A ground-state bootstrap for a spin-½ chain with XIX, XYY and ZX terms

Each site n ∈ ℤ has a spin ½, with Pauli matrices Xₙ, Yₙ, Zₙ, and

H = Σₙ [−XₙXₙ₊₂ − XₙYₙ₊₁Yₙ₊₂ + 1.5 ZₙXₙ₊₁].

Without a trial state, bound ⟨ZₙXₙ₊₁⟩ and the energy per site, e, in every translation-invariant ground state.

Bounds are rounded outwards (lower ones down, upper ones up). Widths and percentages come from the printed bounds.

A ground state is stationary and no local operator A can lower its energy, so ⟨[H, A]⟩ = 0 and ⟨A†[H, A]⟩ ≥ 0. Here

[H, Xₙ] = 2i(1.5YₙXₙ₊₁ + Xₙ₋₂Yₙ₋₁Zₙ + Xₙ₋₁ZₙYₙ₊₁),
[H, Yₙ] = 2i(1.5Zₙ₋₁Zₙ − 1.5XₙXₙ₊₁ − Xₙ₋₂Zₙ − ZₙXₙ₊₂ − ZₙYₙ₊₁Yₙ₊₂),
[H, Zₙ] = 2i(−1.5Zₙ₋₁Yₙ + Xₙ₋₂Yₙ + YₙXₙ₊₂ − Xₙ₋₂Yₙ₋₁Xₙ − Xₙ₋₁XₙYₙ₊₁ + YₙYₙ₊₁Yₙ₊₂).

A semidefinite program over locally translation-invariant density matrices on four spins gives only ⟨ZₙXₙ₊₁⟩ ≤ 0.708. Each line adds one equation, or the real part of one inequality, rescaled and with its strings translated to the origin. It was picked for its gain and brevity, from up to 12 violated ones tried at that step. Its value at the previous optimum and the program's new bound follow.
- A = Y₁ + iX₁X₂: ⟨6Z₁X₂ − 2X₁X₃ − 3X₁Y₂Y₃ + 2Y₁Z₂Y₃⟩ ≤ −3 (was 4.24), and now ⟨ZₙXₙ₊₁⟩ ≤ 0.048.
- A = X₁ − iY₁X₂: ⟨6Z₁X₂ − 2X₁X₃ − 2X₁X₂Z₃ − 3X₁Y₂Y₃⟩ ≤ −3 (was −1.99), and now ⟨ZₙXₙ₊₁⟩ ≤ 0.005.
- A = Y₁ + Y₂ + 2iX₁X₂: ⟨3X₁Z₂ + 6Y₁Y₂ + 18Z₁X₂ + 2X₁X₃ − 10X₁Y₂Y₃ + 4Y₁Z₂Y₃⟩ ≤ −6 (was −4.01), and now ⟨ZₙXₙ₊₁⟩ ≤ −0.012.
- A = Y₁Z₂: ⟨2X₁X₃ − 2X₁Y₂Y₃ + 2Z₁Z₂X₃ − 3Z₁Z₂Z₃ − 2Y₁Y₂X₄ + 2X₁Z₃Z₄ − 2Y₁Y₂Y₃Y₄⟩ = 0 (was −2.55), and now ⟨ZₙXₙ₊₁⟩ ≤ −0.045.

Starting afresh from e ≤ 1.901:
- A = Y₂ − iZ₁Z₂: ⟨2X₁Z₂ − 6Z₁X₂ + 6X₁X₃ + 2Z₁X₄ + 3X₁Y₂Y₃ + 2Z₁Y₃Y₄⟩ ≥ 3 (was −11.13), and now e ≤ 0.300.
- A = 2Y₁ + Y₂ + 2iX₁X₂: ⟨6X₁Z₂ + 6Y₁Y₂ + 27Z₁X₂ − 4X₁X₃ − 13X₁Y₂Y₃ + 8Y₁Z₂Y₃⟩ ≤ −12 (was 20.77), and now e ≤ −0.177.
- A = 2X₁Z₂ − Y₁Y₂: ⟨4X₁Z₂ + 3Z₁X₂ − 12X₁X₃ + 4Z₁X₄ − 14X₁Y₂Y₃ − 4Y₁Z₂Y₃ + 4Z₁Y₃Y₄⟩ ≤ 0 (was 14.12), and now e ≤ −0.448.
No short condition was found that clearly improves ⟨ZₙXₙ₊₁⟩ ≥ −0.708.

The state may be averaged over complex conjugation and over the Pauli strings that commute with H, which settles many equations. With the remaining ones that fit the window (for single strings A within it), and the inequalities of all A on k adjacent spins, the bounds are as follows. Widths are those of e, relative to the estimate |e| ≈ 1.72245 from the trial state below.

spins | k | equations | ⟨ZₙXₙ₊₁⟩ | e | width / |e| | time
3 | 1 | 1 | −0.708 to 0.618 | −2.302 to 0.001 | 134% | 0.06 s
4 | 2 | 5 | −0.708 to −0.121 | −1.813 to −0.693 | 65% | 0.1 s
5 | 3 | 22 | −0.647 to −0.347 | −1.7532 to −1.110 | 37% | 2 s
6 | 3 | 92 | −0.618 to −0.371 | −1.7532 to −1.140 | 36% | 27 s

A matrix-product state of bond dimension 32 has ⟨ZₙXₙ₊₁⟩ = −0.5826 and proves e ≤ −1.72245. On five spins:

conditions | ⟨ZₙXₙ₊₁⟩
equations only | −0.650 to 0.652
equations, k = 1 | −0.650 to 0.415
equations, k = 2 | −0.650 to −0.199
equations, k = 3 | −0.647 to −0.347
e ≤ −1.72245 only | −0.644 to −0.514
equations, k = 3, e ≤ −1.72245 | −0.610 to −0.550

The interval from commutators, of width 0.300, is 2.3 times wider than the one from the trial energy, of width 0.130. On five spins positivity alone gives e ≥ −1.7540, and commutators raise that to −1.7532, closing about 3% of its gap to −1.72245. Without a trial state, the best bounds are −0.618 ≤ ⟨ZₙXₙ₊₁⟩ ≤ −0.371 and −1.7532 ≤ e ≤ −1.140. They come from the first table's row for six spins. The programs' certificates are not printed.